Ising model on the square bilayer, with J₁, J₁′, J₂ and J₄

The infinite square bilayer consists of the integer points (x, y, z) with z = 0 or 1, with metric R² = x² + y² + z². Each site has a spin σ = ±1, and H = Σ J σᵢσⱼ, counting each pair once, with couplings labelled by symmetry class.

class | R² | example | pairs per site
1 | 1 | (0,0,0) to (1,0,0), Δz = 0 | 2
1′ | 1 | (0,0,0) to (0,0,1), Δz = ±1 | 1/2
2 | 2 | (0,0,0) to (1,0,1), Δz = ±1 | 2
4 | 4 | (0,0,0) to (2,0,0) | 2

Bound the ground-state energy per site, E₀, for (J₁, J₁′, J₂, J₄) = (−4, 4, −1, 2), (3, −3, −1, 2), (−10, 2, −2, 1) and (3, −1, −1, 1).

With spatial averages C = ⟨σᵢσⱼ⟩, the energy per site is E = 2J₁C₁ + (1/2)J₁′C₁′ + 2J₂C₂ + 2J₄C₄. An inequality that holds in every state of a small cluster can be averaged over all the cluster's symmetry images. That makes it a linear constraint on these moments in any configuration, periodic or not. Below, a, b, c, … are the values on a cluster's sites, in order, and brackets give the classes of their pairs. Each step adds a constraint that the last optimum violates, and minimizes E again. The steps were picked from a wider search, with the final certificate known.

For (−4, 4, −1, 2), E = −8C₁ + 2C₁′ − 2C₂ + 4C₄. Term by term, E ≥ −16 at the moments (C₁, C₁′, C₂, C₄) = (1, −1, 1, −1).
On the straight row a (0,0,0), b (1,0,0), c (2,0,0) [ab, bc in class 1; ac in 4], ⟨(a−b+c)²⟩ = 3 − 4C₁ + 2C₄ ≥ 1, as the sum is odd, so L₁ = 1 − 2C₁ + C₄ ≥ 0. It was −2 at the last optimum; now linear programming gives E ≥ −8 at (1, −1, 1, 1).
On the right triangle a (0,0,0), b (1,0,0), c (0,0,1) [ab in 1; ac in 1′; bc in 2], (a−b+c)² ≥ 1 gives L₂ = 1 − C₁ + C₁′ − C₂ ≥ 0. It was −2; now E ≥ −6 at (0, −1, 0, −1).
The certificate is E + 6 = 3L₁ + 2L₂ + (1 + C₄), in which no term is negative. From above, a search of periodic cells suggests σ = −1 only where x − y + 2z ≡ 0, 1 mod 4 (8-site cell). Per cell 8 of 16, 4 of 4, 8 of 16 and 16 of 16 pairs are antiparallel, which matches the optimum, so E₀ = −6.
Relative to the ordering energy (a uniformly random configuration’s energy minus this one’s), 6, the gap went 167%, 33%, 0, and dropping one constraint reopens it to 100% (L₁) or 33% (L₂). For general couplings the multipliers are J₂ − J₁ on L₁, −2J₂ on L₂, (J₁′ + 4J₂)/2 on (1 + C₁′) and J₁ − J₂ + 2J₄ on (1 + C₄). Varying J₁′ alone, the proof holds for J₁′ ≥ 4.

For (3, −3, −1, 2), E = 6C₁ − (3/2)C₁′ − 2C₂ + 4C₄. With L₁ and L₂, E ≥ −27/2 at (−1, 1, 1, −1).
On the sites of L₁, (a+b+c)² ≥ 1 gives L₃ = 1 + 2C₁ + C₄ ≥ 0. It was −2; now E ≥ −15/2 at (0, 1, 1, −1).
On (0,0,0), (2,0,0), (1,0,1) [ac, bc in 2; ab in 4], (a+b−c)² ≥ 1 gives L₄ = 1 − 2C₂ + C₄ ≥ 0. It was −2; now E ≥ −11/2 at (−1, 1, 1, 1).
The certificate is E + 11/2 = 3L₃ + L₄ + (3/2)(1 − C₁′). Take σ = −1 only where x − y ≡ 0, 1 mod 4 (8-site cell). Per cell 8 of 16, 0 of 4, 8 of 16 and 16 of 16 pairs are antiparallel, and the moments are (0, 1, 0, −1), so E₀ = −11/2.
Relative to the ordering energy, 11/2, the gap went 145%, 36%, 0, and dropping one constraint reopens it to 109% (L₃) or 36% (L₄). The simpler choice of σ = −1 only where x + y + z ≡ 0 mod 2 (4-site cell) has moments (−1, −1, 1, 1), so the certificate's nonzero term is 1 − C₁′ = 2, and it lies (3/2)·2 = 3 above the lower bound.

For (−10, 2, −2, 1), E = −20C₁ + C₁′ − 4C₂ + 2C₄. With L₁ to L₄, E ≥ −21 at (1, 1, 1, 1).
The certificate is E + 21 = 2L₁ + L₂ + 15(1 − C₁) + 3(1 − C₂). Take σ = +1 everywhere. Per cell 0 of 4, 0 of 1, 0 of 4 and 0 of 4 pairs are antiparallel, which matches the optimum, so E₀ = −21.
Relative to the ordering energy, 21, dropping one constraint reopens the gap to 4.8% (L₁) or 9.5% (L₂). As C₁′ = 1 + L₂ − (1 − C₁) − (1 − C₂), and C₁′ ≤ 1 always, any configuration within ε of E₀ has 1 − (1/3)ε ≤ C₁′ ≤ 1.

For (3, −1, −1, 1), E = 6C₁ − (1/2)C₁′ − 2C₂ + 2C₄. With L₁ to L₄, E ≥ −13/2 at (−1, 1, 1, 1).
On the sites of L₂, (a+b−c)² ≥ 1 gives L₅ = 1 + C₁ − C₁′ − C₂ ≥ 0. It was −2; now E ≥ −11/2 at (−1, −1, 1, 1).
The certificate is E + 11/2 = 2L₃ + (1/2)L₅ + (3/2)(1 + C₁) + (3/2)(1 − C₂). Take σ = −1 only where x + y + z ≡ 0 mod 2 (4-site cell). Per cell 8 of 8, 2 of 2, 0 of 8 and 0 of 8 pairs are antiparallel, which matches the optimum, so E₀ = −11/2.
Relative to the ordering energy, 11/2, the gap went 18%, 0, and dropping one constraint reopens it to 45% (L₃) or 18% (L₅). For general couplings the multipliers are 2J₄ on L₃, −J₁′/2 on L₅, (4J₁ + J₁′ − 8J₄)/2 on (1 + C₁) and (J₁′ − 4J₂)/2 on (1 − C₂). Varying J₄ alone, the proof holds for 0 ≤ J₄ ≤ 11/8.

The searches whose results were kept took 0.6 s.